The best order of 7 unequal inverse-square repellers in a linear harmonic trap

7 classical particles move on the x axis: 3 of kind A (charge q = 1, trap energy x²), 3 of kind B (charge q = 2, trap energy x²) and 1 of kind C (charge q = 3, trap energy 0.5x²). A pair at distance r adds qq′/r². Find the order in the ground state, and enclose its energy E₀.

Bounds, including the cost of other orders, are rounded outwards (lower ones down, upper ones up), and the closest rival's energy down and its slack up. Percentages come from the printed bounds.

Clusters first. Write each trap energy as kx²/2. The k total 13, so Lagrange's identity bounds the trap energy below by Σ_pairs kk′r²/26, and each pair can be minimized alone.
pair | number | energy | best r | minimum
AA | 3 | (2/13)r² + 1/r² | 1.597 | 0.7845
AB | 9 | (2/13)r² + 2/r² | 1.899 | 1.1094
AC | 3 | (1/13)r² + 3/r² | 2.499 | 0.9608
BB | 3 | (2/13)r² + 4/r² | 2.258 | 1.5689
BC | 3 | (1/13)r² + 6/r² | 2.972 | 1.3587
So E₀ ≥ 24.00. The sum of a triple's three such pair energies has the minimum (certified as below) AAA 2.882 (×1), AAB 3.542 (×9), AAC 3.015 (×3), BAB 4.297 (×9), BAC 3.681 (×9), BBB 5.765 (×1), BBC 4.894 (×3). Each pair lies in 5 triples, and dividing the total by 5 gives E₀ ≥ 27.21. The 35 clusters of 4, divided by 10, give 30.38. The 21 clusters of 5, divided by 10, give 33.41.

In a fixed order each pair energy is convex in x′ − x, so it lies above its tangent at trial positions, a constant force 2qq′/r³. The particles then decouple. With G the net force on one from the others, minimizing kx²/2 − Gx gives E ≥ E_trial − Σ (kx − G)²/(2k) for that whole order. Take BBAAABC at −2.64, −1.42, −0.53, 0.17, 0.87, 1.81, 3.46. For each later particle, a row gives the distance, the pair energy and the force on that particle.
B₁ | 1.22, 2.6874, 4.406 | 2.11, 0.4492, 0.426 | 2.81, 0.2533, 0.18 | 3.51, 0.1623, 0.092 | 4.45, 0.202, 0.091 | 6.1, 0.1612, 0.053
B₂ | 0.89, 2.5249, 5.674 | 1.59, 0.7911, 0.995 | 2.29, 0.3814, 0.333 | 3.23, 0.3834, 0.237 | 4.88, 0.2519, 0.103
A₃ | 0.7, 2.0408, 5.831 | 1.4, 0.5102, 0.729 | 2.34, 0.3653, 0.312 | 3.99, 0.1884, 0.094
A₄ | 0.7, 2.0408, 5.831 | 1.64, 0.7436, 0.907 | 3.29, 0.2772, 0.168
A₅ | 0.94, 2.2635, 4.816 | 2.59, 0.4472, 0.345
B₆ | 1.65, 2.2039, 2.671
particle | G | kx | slack
B₁ | −5.248 | −5.28 | 0.00026
B₂ | −2.936 | −2.84 | 0.0023
A₃ | −0.866 | −1.06 | 0.0094
A₄ | 0.1 | 0.34 | 0.014
A₅ | 1.824 | 1.74 | 0.0018
B₆ | 3.692 | 3.62 | 0.0013
C₇ | 3.434 | 3.46 | 0.00034
The rows' pair energies sum to 3.9154 + 4.3327 + 3.1047 + 3.0616 + 2.7107 + 2.2039, and the trap adds 19.3146. The minimum for BBAAABC is therefore in [38.614, 38.644].

trial for BBAAABC | lower | upper | gap/E₀
equal spacing 1 from −2.8, matched to the equilibrium | −63 | 44 | 277%
equilibrium rounded to 0.1 | 38.14 | 38.68 | 1.4%
equilibrium rounded to 0.01 | 38.614 | 38.644 | 0.078%
equilibrium rounded to 0.001 | 38.64230 | 38.64296 | 0.0017%
Measured from the final upper bound, the cluster bounds leave 38%, 30%, 21% and 14%.

The closest rival, BAAABBC, taken at −2.47, −1.43, −0.7, −0.01, 0.85, 1.96, 3.6, has the unbalanced forces 0.03, 0.089, −0.188, 0.136, −0.208, 0.139, 0.001, so it can't go below its energy less its slack, 39.375 − 0.032 = 39.343. Certifying all 70 orders (up to reflection) at their equilibria, in interval arithmetic, took 0.1 s. The table has the lowest 14 and the highest two.
rank | order | spacings | E, at least
1 | BBAAABC | 1.22, 0.89, 0.70, 0.70, 0.94, 1.65 | 38.64293
2 | BAAABBC | 1.04, 0.73, 0.69, 0.86, 1.12, 1.64 | 39.374
3 | BABAABC | 1.04, 0.88, 0.85, 0.71, 0.94, 1.64 | 39.375
4 | BAABABC | 1.04, 0.73, 0.84, 0.86, 0.95, 1.64 | 39.600
5 | BBAABAC | 1.21, 0.89, 0.70, 0.86, 0.92, 1.44 | 39.67
6 | BBABAAC | 1.21, 0.90, 0.85, 0.85, 0.76, 1.43 | 40.13
7 | BBBAAAC | 1.21, 1.06, 0.84, 0.70, 0.76, 1.43 | 40.15
8 | BABABAC | 1.04, 0.87, 0.85, 0.86, 0.91, 1.44 | 40.45
9 | BAABBAC | 1.03, 0.72, 0.84, 1.03, 0.91, 1.44 | 40.80
10 | BABBAAC | 1.03, 0.87, 1.02, 0.85, 0.76, 1.43 | 41.03
11 | ABAABBC | 0.97, 0.89, 0.69, 0.85, 1.11, 1.64 | 41.15
12 | ABBAABC | 0.96, 1.06, 0.84, 0.70, 0.94, 1.64 | 41.33
13 | ABABABC | 0.96, 0.89, 0.84, 0.85, 0.94, 1.64 | 41.43
14 | AABABBC | 0.81, 0.86, 0.85, 0.86, 1.11, 1.63 | 42.11
69 | AABBCBA | 0.79, 0.83, 0.98, 1.12, 1.12, 0.91 | 53.26
70 | AABCBBA | 0.78, 0.83, 1.09, 1.10, 1.02, 0.92 | 53.99
The first equilibrium's energy is at most 38.64294. So 38.64293 ≤ E₀ ≤ 38.64294, and the ground state is BBAAABC. Any inequivalent order costs at least 0.73 more, about 1.9% of E₀.